Two electrons in an elliptic quantum dot in a magnetic field

Two electrons in a trap with frequencies 1 and 2, and a magnetic field of cyclotron frequency 0.5, have the relative Hamiltonian H = p² + ¼[1.0625x² + 4.0625y²] − 0.25L + λ/r on ℝ², in oscillator units, with λ = 9 and L the angular momentum. E₁ ≤ E₂ ≤ … are its triplet levels that are odd under inversion.

Bounds, including ρ, are rounded outwards (lower ones down, upper ones up), and the starting bound on E₁₁ is lowered by a further 0.001. Gaps come from the printed numbers.

At λ = 0 the modes have frequencies ½[√(3² + 0.5²) ∓ √(1² + 0.5²)], so the levels 0.961674(i + ½) + 2.079708(j + ½), with i + j odd, begin with 2.4824 at (1, 0), 3.6004 at (0, 1), 4.4057 at (3, 0), 5.5237 at (2, 1), 6.3291 at (5, 0), 6.6418 at (1, 2), 7.4471 at (4, 1), 7.7598 at (0, 3), 8.2524 at (7, 0), 8.5651 at (3, 2) and 9.3704 at (6, 1). The tangent 9/r ≥ 13.5/2.78 − 4.5r²/2.78³ takes 0.8378 off each squared trap frequency, leaving modes 0.3870 and 1.8506. So E₁ ≥ 6.361 from 4.8561 + 1.5 × 0.3870 + 0.5 × 1.8506 and E₂ ≥ 7.135 from 4.8561 + 3.5 × 0.3870 + 0.5 × 1.8506.

Trial functions are rᵏ exp(ilθ) exp(−0.35r²), with θ the angle from the x axis and |l| ≤ k ≤ D. H sends rᵏ to (l² − k²)rᵏ⁻² + λrᵏ⁻¹ + (1.4k + 1.4 − 0.25l)rᵏ + (0.525625 − 0.75 cos²θ)rᵏ⁺², and between l = −1, 1 and 3, cos²θ has diagonal 1/2, 1/2, 1/2 and couplings 1/4 and 1/4.

Levels rise with λ, and if Eₙ₊₁ ≥ ρ, a state with mean η < ρ and variance σ² proves Eₙ ≥ η − σ²/(ρ − η). So start from E₁₁ ≥ 9.369, and raise λ while the Ritz value of E₁₀ (D = 28) stays under that.
λ | Ritz values just below η | η − σ²/(ρ − η) | from here on
1.5 | 7.43, 8.10, 8.67, 8.84 | 9.2296 − (1.0×10⁻⁹)/(9.369 − 9.2296) | E₁₀ ≥ 9.229
2.25 | 7.31, 7.81, 8.41, 9.09 | 9.1289 − (2.3×10⁻⁸)/(9.229 − 9.1289) | E₉ ≥ 9.128
2.25 | 6.66, 7.31, 7.81, 8.41 | 9.0873 − (6.1×10⁻¹²)/(9.128 − 9.0873) | E₈ ≥ 9.087
3.75 | 6.32, 7.38, 7.93, 8.51 | 9.0277 − (3.6×10⁻¹¹)/(9.087 − 9.0277) | E₇ ≥ 9.027
4.75 | 6.62, 6.83, 7.86, 8.34 | 8.9622 − (3.2×10⁻¹⁰)/(9.027 − 8.9622) | E₆ ≥ 8.962
6.25 | 5.80, 7.28, 7.57, 8.56 | 8.9296 − (2.1×10⁻⁹)/(8.962 − 8.9296) | E₅ ≥ 8.929
7 | 6.11, 7.59, 7.92 | 8.8988 − (2.6×10⁻¹¹)/(8.929 − 8.8988) | E₄ ≥ 8.898
9 | 6.90, 8.38 | 8.7689 − (5.8×10⁻¹¹)/(8.898 − 8.7689) | E₃ ≥ 8.768

At λ = 9, take ρ = 8.768. On the lowest two Ritz vectors, each negative eigenvalue μ of H − ρ against (H − ρ)² gives one of Lehmann's lower bounds ρ + 1/μ, from E₂ down. E₁'s gap is relative to its Coulomb shift 4.42.
D | functions | E₂ | E₁ | σ² for E₁ | gap | time
4 | 12 | [6.71, 8.94] | ≤ 7.084 | 0.68 | – | 9 ms
6 | 24 | [6.97, 8.60] | [4.81, 6.94] | 0.17 | 48% | 10 ms
8 | 40 | [7.62, 8.43] | [6.873, 6.909] | 0.031 | 0.81% | 20 ms
12 | 84 | [8.342, 8.377] | [6.90371, 6.90402] | 0.00055 | 0.0070% | 40 ms
16 | 144 | [8.37503, 8.37563] | [6.9039706, 6.9039735] | 5.2×10⁻⁶ | 6.6×10⁻⁵% | 70 ms
24 | 312 | [8.375608458, 8.375608500] | [6.903973153, 6.903973155] | 1.7×10⁻¹⁰ | 4.5×10⁻⁸% | 0.20 s
For E₁ alone, ρ = 7.135 would have served too. E₁'s trial state has weights 0.0002, 0.0027, 0.0348, 0.2454, 0.4750, 0.1979, 0.0385, 0.0050, 0.0005 in l = −7, −5, −3, −1, 1, 3, 5, 7, 9, and under 0.0001 in each other l.